Casimir bounds for a Heisenberg magnet on a graph of twelve sites and 13 bonds

Site i has spin sᵢ and spin vector Sᵢ (ħ = 1). Enclose the lowest eigenvalue E₀ of
  (a) H = S₁·S₂ + 4S₂·S₃ + S₃·S₄ + 4S₃·S₅ + 5S₃·S₆ + 5S₄·S₇ + S₅·S₈ + 5S₆·S₇ + 5S₆·S₈ + 5S₇·S₉ + 4S₈·S₁₀ + S₁₀·S₁₁ + 4S₁₁·S₁₂, with all spins 1/2
  (b) H = 2S₁·S₂ + S₂·S₃ + 2S₃·S₄ + 2S₃·S₅ + 2S₃·S₆ + 2S₄·S₇ + 2S₅·S₈ + S₆·S₇ + S₆·S₈ + 3S₇·S₉ + 3S₈·S₁₀ + S₁₀·S₁₁ + S₁₁·S₁₂, with all spins 1/2
  (c) H = 2S₁·S₂ + 2S₂·S₃ + 3S₃·S₄ + 3S₃·S₅ + 3S₃·S₆ + 3S₄·S₇ + S₅·S₈ + 3S₆·S₇ + S₆·S₈ + S₇·S₉ + S₈·S₁₀ + 2S₁₀·S₁₁ + S₁₁·S₁₂, with all spins 1/2

Bounds are rounded outwards (lower ones down, upper ones up). Percentages come from the rounded numbers as printed.

(a) Giving each term its own lowest eigenvalue, E₀ ≥ −135/4. Larger blocks can do better, and the addition of angular momenta solves some of them.

If the spins of two groups of sites add up to p ≥ q, the scalar product of their spin vectors is at least −q(p + 1). Allowing stars (a site with some of its neighbours), write H as the sum of the left sides in
  S₁·S₂ ≥ −(1/2)·(3/2) = −3/4
  3S₁₁·S₁₂ ≥ −3·(1/2)·(3/2) = −9/4
  3S₃·(S₂ + S₅ + S₆) ≥ −3·(1/2)·(5/2) = −15/4
  S₃·(S₂ + S₄ + S₅ + S₆) ≥ −(1/2)·3 = −3/2
  S₆·(S₃ + S₈) ≥ −(1/2)·2 = −1
  5S₇·(S₄ + S₆ + S₉) ≥ −5·(1/2)·(5/2) = −25/4
  3S₈·(S₆ + S₁₀) ≥ −3·(1/2)·2 = −3
  S₈·(S₅ + S₆ + S₁₀) ≥ −(1/2)·(5/2) = −5/4
  S₁₁·(S₁₀ + S₁₂) ≥ −1
The shared terms add up: 3 + 1 = 4 for S₁₁·S₁₂, S₂·S₃, S₃·S₅, S₈·S₁₀; 3 + 1 + 1 = 5 for S₃·S₆; 1 + 3 + 1 = 5 for S₆·S₈. So E₀ ≥ −83/4 = −20.75. Allowing bipartite blocks (two groups with every bond between them) gains nothing.

For an upper bound, take the state with
  S₂ + S₅ (spin 1) and S₃ coupled to spin 1/2 up, with scalar product −1 and ⟨S₂ᶻ⟩ = ⟨S₅ᶻ⟩ = 1/3, ⟨S₃ᶻ⟩ = −1/6
  S₄ + S₉ (spin 1) and S₇ coupled to spin 1/2 up, with scalar product −1 and ⟨S₄ᶻ⟩ = ⟨S₉ᶻ⟩ = 1/3, ⟨S₇ᶻ⟩ = −1/6
  S₆ + S₁₀ (spin 1) and S₈ coupled to spin 1/2 up, with scalar product −1 and ⟨S₆ᶻ⟩ = ⟨S₁₀ᶻ⟩ = 1/3, ⟨S₈ᶻ⟩ = −1/6
  the singlet S₁₁·S₁₂ = −3/4
  S₁ᶻ = −1/2
In a group of sites at its largest spin p, Sᵢ acts as sᵢ/p times the group's spin, and an inner bond gives sᵢsⱼ. The moments follow from a rule: if spins p and q are coupled to total spin S with Sᶻ = S, the first has the mean z component [S(S+1) + p(p+1) − q(q+1)]/(2S + 2). A bond between separate factors of the state gives ⟨Sᵢᶻ⟩⟨Sⱼᶻ⟩. This gives ⟨H⟩ = (−1/2)·(1/3) + 4·(−1/2) + (−1/6)·(1/3) + 4·(−1/2) + 5·(−1/6)·(1/3) + 5·(−1/2) + (1/3)·(−1/6) + 5·(1/3)·(−1/6) + 5·(−1/2) + 5·(−1/2) + 4·(−1/2) + 4·(−3/4) = −52/3 ≤ −17.3333.

Hence −20.75 ≤ E₀ ≤ −17.3333, a gap of 20% of the trial energy's depth below the spectrum's mean (at 0). Numerically (uncertified) E₀ ≈ −19.1346, so the upper bound has 53% of the slack.

(b) Term by term, E₀ ≥ −69/4.

Allowing stars, write H as the sum of the left sides in
  2S₁·S₂ ≥ −2·(1/2)·(3/2) = −3/2
  S₇·S₉ ≥ −3/4
  S₁₁·S₁₂ ≥ −3/4
  S₃·(S₄ + S₅ + S₆) ≥ −5/4
  S₃·(S₂ + S₄ + S₅ + S₆) ≥ −3/2
  S₇·(S₄ + S₉) ≥ −1
  S₇·(S₄ + S₆ + S₉) ≥ −5/4
  S₈·(S₅ + S₁₀) ≥ −1
  S₈·(S₅ + S₆ + S₁₀) ≥ −5/4
  S₁₀·(S₈ + S₁₁) ≥ −1
Here 1 + 1 + 1 = 3 for S₇·S₉, S₈·S₁₀; 1 + 1 = 2 for S₃·S₄, S₃·S₅, S₃·S₆, S₄·S₇, S₅·S₈. So E₀ ≥ −45/4 = −11.25. Allowing bipartite blocks gains nothing.

For an upper bound, take the state with
  S₃ and S₄ + S₅ + S₆ (spin 3/2) coupled to spin 1 up, with scalar product −5/4 and ⟨S₃ᶻ⟩ = −1/4, ⟨S₄ᶻ⟩ = ⟨S₅ᶻ⟩ = ⟨S₆ᶻ⟩ = 5/12
  the singlets S₁·S₂ = S₁₁·S₁₂ = S₇·S₉ = S₈·S₁₀ = −3/4
This gives ⟨H⟩ = 2·(−3/4) + 2·(−5/12) + 2·(−5/12) + 2·(−5/12) + 3·(−3/4) + 3·(−3/4) − 3/4 = −37/4 = −9.25.

Hence −11.25 ≤ E₀ ≤ −9.25, a gap of 22% of the trial energy's depth below the spectrum's mean (at 0). Numerically E₀ ≈ −10.1743, so the lower bound has 54% of the slack.

(c) Term by term, E₀ ≥ −39/2.

Allowing stars, write H as the sum of the left sides in
  2S₁·S₂ ≥ −3/2
  S₁₀·S₁₁ ≥ −3/4
  S₃·(S₄ + S₅ + S₆) ≥ −5/4
  2S₃·(S₂ + S₄ + S₅ + S₆) ≥ −2·(1/2)·3 = −3
  2S₇·(S₄ + S₆) ≥ −2·(1/2)·2 = −2
  S₇·(S₄ + S₆ + S₉) ≥ −5/4
  S₈·(S₅ + S₆ + S₁₀) ≥ −5/4
  S₁₁·(S₁₀ + S₁₂) ≥ −1
Here 1 + 1 = 2 for S₁₀·S₁₁; 1 + 2 = 3 for S₃·S₄, S₃·S₅, S₃·S₆; 2 + 1 = 3 for S₄·S₇, S₆·S₇. So E₀ ≥ −12. Allowing bipartite blocks gains nothing.

For an upper bound, take the state with
  S₄ + S₅ + S₆ (spin 3/2) and S₃ + S₇ + S₈ (spin 3/2) coupled to spin 0, with scalar product −15/4
  the singlets S₁·S₂ = S₁₀·S₁₁ = −3/4
  S₁₂ᶻ = −1/2, S₉ᶻ = 1/2
This gives ⟨H⟩ = 2·(−3/4) + 3·(−5/12) + 3·(−5/12) + 3·(−5/12) + 3·(−5/12) − 5/12 + 3·(−5/12) − 5/12 + 2·(−3/4) = −121/12 ≤ −10.0833.

Hence −12 ≤ E₀ ≤ −10.0833, a gap of 19% of the trial energy's depth below the spectrum's mean (at 0). Numerically E₀ ≈ −10.9385, so the lower bound has 55% of the slack.